A ground-state bootstrap for a spin-½ chain with XZ, ZX, YY and X terms

Each site n ∈ ℤ has a spin ½, with Pauli matrices Xₙ, Yₙ, Zₙ, and

H = Σₙ [XₙZₙ₊₁ + ZₙXₙ₊₁ − YₙYₙ₊₁ + 0.25 Xₙ].

Without a trial state, bound ⟨YₙYₙ₊₁⟩ and the energy per site, e, in every translation-invariant ground state.

Bounds are rounded outwards (lower ones down, upper ones up). Widths and percentages come from the printed bounds.

A ground state is stationary and no local operator A can lower its energy, so ⟨[H, A]⟩ = 0 and ⟨A†[H, A]⟩ ≥ 0. Here

[H, Xₙ] = 2i(Xₙ₋₁Yₙ + Yₙ₋₁Zₙ + YₙXₙ₊₁ + ZₙYₙ₊₁),
[H, Yₙ] = 2i(0.25Zₙ − Xₙ₋₁Xₙ + Zₙ₋₁Zₙ − XₙXₙ₊₁ + ZₙZₙ₊₁),
[H, Zₙ] = 2i(−0.25Yₙ − Yₙ₋₁Xₙ − Zₙ₋₁Yₙ − XₙYₙ₊₁ − YₙZₙ₊₁).

A semidefinite program over locally translation-invariant density matrices on three spins gives only ⟨YₙYₙ₊₁⟩ ≥ −1. Each line adds one equation, or the real part of one inequality, rescaled and with its strings translated to the origin. It was picked for its gain and brevity, from up to 12 violated ones tried at that step. Its value at the previous optimum and the program's new bound follow. Any last steps that gained almost nothing are left out.
- A = 3X₁ − iZ₁Y₂: ⟨X₁ + 8X₁Z₂ − 40Y₁Y₂ + 24Z₁X₂ + 12Y₁Y₃⟩ ≤ −12 (was 52.00), and now ⟨YₙYₙ₊₁⟩ ≥ −0.164.
- A = X₂ − iX₁Y₂: ⟨X₁ + 16X₁Z₂ − 16Y₁Y₂ + 8X₁X₃⟩ ≤ −8 (was 5.32), and now ⟨YₙYₙ₊₁⟩ ≥ −0.021.
- A = 2Z₂ + iY₁X₂ + iZ₁Y₂: ⟨7X₁ + 2Z₁ − 8X₁Z₂ − 56Y₁Y₂ + 48Z₁X₂ − 8X₁X₃ + 16Y₁Y₃ + 8Z₁Z₃⟩ ≤ −32 (was −8.32), and now ⟨YₙYₙ₊₁⟩ ≥ 0.103.
- A = X₁Z₂ + Z₁X₂: ⟨X₁ + 4X₁Z₂ − 8Y₁Y₂ + 4Z₁X₂ − 8Y₁Y₃⟩ ≤ 0 (was 2.79), and now ⟨YₙYₙ₊₁⟩ ≥ 0.109.

Starting afresh from ⟨YₙYₙ₊₁⟩ ≤ 1:
- A = Y₁ + Y₂ + iX₁X₂: ⟨X₁ + 16X₁Z₂ + 4Y₁Y₂ + 16Z₁X₂ + 8X₁X₃⟩ ≤ −8 (was 4.00), and now ⟨YₙYₙ₊₁⟩ ≤ 0.920.

Starting afresh from e ≤ 1.181:
- A = 2Y₁ − iZ₁ − 2iZ₁Z₂: ⟨29X₁ + 40Z₁ + 72X₁Z₂ − 8Y₁Y₂ + 68Z₁X₂ + 32Z₁Z₃ − 16Y₁Y₂Z₃ + 16Z₁X₂Z₃⟩ ≤ −36 (was 137.31), and now e ≤ 0.494.
- A = 2X₁ − iY₁X₂ − iZ₁Y₂: ⟨3X₁ − 2Z₁ − 8X₁Z₂ − 56Y₁Y₂ + 48Z₁X₂ + 8X₁X₃ + 16Y₁Y₃ − 8Z₁Z₃⟩ ≤ −32 (was 50.80), and now e ≤ 0.010.
- A = Z₁ + iX₁Y₂ + iY₁Z₂: ⟨X₁ + 9X₁Z₂ − 8Y₁Y₂ − Z₁X₂ − 2X₁X₃ + 2Y₁Y₃⟩ ≤ −4 (was 5.75), and now e ≤ −0.590.

The state may be averaged over complex conjugation and over the Pauli strings that commute with H, which settles many equations. With the remaining ones that fit the window (for single strings A within it), and the inequalities of all A on k adjacent spins, the bounds are as follows. Widths are those of e, relative to the estimate |e| ≈ 1.85082 from the trial state below.

spins | k | equations | ⟨YₙYₙ₊₁⟩ | e | width / |e| | time
3 | 2 | 5 | 0.240 to 0.872 | −2.023 to −1.023 | 54% | 0.07 s
4 | 3 | 22 | 0.406 to 0.696 | −2.021 to −1.443 | 31% | 0.5 s
5 | 3 | 92 | 0.463 to 0.648 | −1.902 to −1.505 | 21% | 1 s
6 | 3 | 376 | 0.480 to 0.638 | −1.902 to −1.544 | 19% | 30 s

A matrix-product state of bond dimension 32 has ⟨YₙYₙ₊₁⟩ = 0.5432 and proves e ≤ −1.85082. On five spins:

conditions | ⟨YₙYₙ₊₁⟩
equations only | −0.787 to 0.835
equations, k = 1 | −0.304 to 0.835
equations, k = 2 | 0.325 to 0.734
equations, k = 3 | 0.463 to 0.648
e ≤ −1.85082 only | 0.448 to 0.732
equations, k = 3, e ≤ −1.85082 | 0.511 to 0.628

The interval from commutators, of width 0.185, is 1.5 times narrower than the one from the trial energy, of width 0.284. On five spins positivity alone gives e ≥ −1.902, and commutators add nothing to these digits. Without a trial state, the best bounds are 0.480 ≤ ⟨YₙYₙ₊₁⟩ ≤ 0.638 and −1.902 ≤ e ≤ −1.544. They come from the first table's row for six spins. The programs' certificates are not printed.